The mixture A₄B₃C₂ in a one-dimensional trap, with contact forces

Four bosons A of mass 6, three bosons B of mass 1 and two bosons C of mass 3 move in ℝ, each with p²/2m + ½mx² (ħ = ω = 1). A pair at distance r has V = 0.1δ(r) for AA, V = 0.4δ(r) for AB, V = −0.2δ(r) for AC, V = 0.1δ(r) for BB, V = 0.4δ(r) for BC and V = −0.1δ(r) for CC. E is the ground-state energy.

Bounds, including those on the pairs' levels, are rounded outwards (lower ones down, upper ones up). The gap and percentages come from the printed numbers.

The total mass is 24 + 3 + 6 = 33. Post's identity makes H − 1/2 a sum of pair terms ½wp² + ½kr² + V, with k = mm′/33 and w = (m + m′)²/(33mm′). For gδ(r) the lowest level is η√(wk), where 2Γ(¾ − η/2)/Γ(¼ − η/2) = −γ and γ = g/(w³k)^¼.
pair | number | k | w | √(wk) | γ | η | level ≥
AA | 6 | 12/11 | 4/33 | 0.36364 | 0.4763 | 0.72438 | 0.2634
AB | 12 | 2/11 | 49/198 | 0.2121 | 1.7458 | 1.0463 | 0.2219
AC | 8 | 6/11 | 3/22 | 0.2727 | −1.0371 | −0.3866 | −0.1055
BB | 3 | 1/33 | 4/33 | 0.06061 | 1.1667 | 0.9341 | 0.0566
BC | 6 | 1/11 | 16/99 | 0.1212 | 2.858 | 1.1771 | 0.1426
CC | 1 | 3/11 | 4/33 | 0.18182 | −0.67361 | 0.00223 | 0.0004
So E ≥ 0.5 + 6 × 0.2634 + 12 × 0.2219 − 8 × 0.1055 + 3 × 0.0566 + 6 × 0.1426 + 0.0004 = 4.9250.

The internal kinetic energy of A₄, B₃ and C₂ can be reshared, since any normalized mix of pᵢ − P/N, pⱼ − P′/N′ and two species' relative momentum is conjugate to r, with P and P′ their total momenta. A share s from N bosons of total mass M gives like pairs w = 4s/M, and n unlike pairs √w = Σ√(s(N − 1)²/Mn) + √((M + M′)²/33MM′n). A gives 0.379 (was 8/11) to AA, 0.088 (was 1/11) to AB and 0.533 (was 2/11) to AC; B gives 0.68 (was 8/11) to AB, 0.068 (was 1/11) to BB and 0.252 (was 2/11) to BC; C gives 0.787 (was 8/11) to AC, 0.048 (was 1/11) to BC and 0.165 (was 2/11) to CC (0.10 s to optimize).
pair | w, rounded down | √(wk) | γ | η | level ≥
AA | 0.379 × 1/6 ≥ 0.063166 | 0.2625 | 0.7766 | 0.8289 | 0.2175
AB | [√(0.088 × 1/32) + √(0.68 × 1/9) + √(9/352)]² ≥ 0.23737 | 0.2077 | 1.801 | 1.0550 | 0.2191
AC | [√(0.533 × 3/64) + √(0.787 × 1/48) + √(25/1056)]² ≥ 0.19357 | 0.3249 | −0.7975 | −0.1195 | −0.0389
BB | 0.068 × 4/3 ≥ 0.090666 | 0.05242 | 1.4506 | 0.9945 | 0.0521
BC | [√(0.252 × 2/9) + √(0.048 × 1/36) + √(1/44)]² ≥ 0.17970 | 0.12781 | 2.6394 | 1.15722 | 0.1479
CC | 0.165 × 2/3 ≥ 0.11000 | 0.1732 | −0.7245 | −0.0465 | −0.0081
Now E ≥ 0.5 + 6 × 0.2175 + 12 × 0.2191 − 8 × 0.0389 + 3 × 0.0521 + 6 × 0.1479 − 0.0081 = 5.1586.

From above take exp(−½Σar²), with a = 0.89 for AA, 0.091 for AB, 0.95 for AC, 0.026 for BB, 0.018 for BC and 0.45 for CC. A pair has ⟨r²⟩ = (1/2)R and ⟨δ⟩ = 1/√(πR), where R is its resistance in a network of conductances a. Modes within A have stiffness 4 × 0.89 + 3 × 0.091 + 2 × 0.95 = 5.733, within B have stiffness 4 × 0.091 + 3 × 0.026 + 2 × 0.018 = 0.478 and within C have stiffness 4 × 0.95 + 3 × 0.018 + 2 × 0.45 = 4.754. Energies are rounded up.
pair | R | (1/4)a(1/m + 1/m′) | (1/4)kR | ⟨V⟩ | all such pairs
AA | 2/5.733 ≈ 0.3489 | 0.0742 | 0.0952 | 0.0956 | 1.5900
AB | (3/4)/5.733 + (2/3)/0.478 + 1/1.198 ≈ 2.360 | 0.0266 | 0.1073 | 0.1470 | 3.3708
AC | (3/4)/5.733 + (1/2)/4.754 + 1/7.698 ≈ 0.3659 | 0.1188 | 0.0499 | −0.1865 | −0.1424
BB | 2/0.478 ≈ 4.184 | 0.0130 | 0.0317 | 0.0276 | 0.2169
BC | (2/3)/0.478 + (1/2)/4.754 + 1/1.063 ≈ 2.441 | 0.0060 | 0.0555 | 0.1445 | 1.2360
CC | 2/4.754 ≈ 0.4207 | 0.0750 | 0.0287 | −0.0869 | 0.0168
With the centre of mass, E ≤ 6.7881.

So 5.1586 ≤ E ≤ 6.7881. The gap 1.6295 is 33% of the trial state's Σ|⟨V⟩| = 4.87, and resharing closed 13% of Post's. Gaussians of the unrounded widths overshoot the reshared levels by totals of 0.1114 for AA, 0.7242 for AB, 0.2765 for AC, 0.0378 for BB, 0.4230 for BC and 0.0153 for CC, leaving 0.0413 for the trial state's extra kinetic energy and rounding. Repulsion wins, as E is above the free 4.5.

Changing only AB gives:
V for AB | A's share to AB | Post | reshared | upper
−0.4δ(r) | 0.449 | −1.433 | −0.475 | 2.273
0.2δ(r) | 0.056 | 4.445 | 4.697 | 5.864
0.8δ(r) | 0.147 | 5.377 | 5.621 | 8.425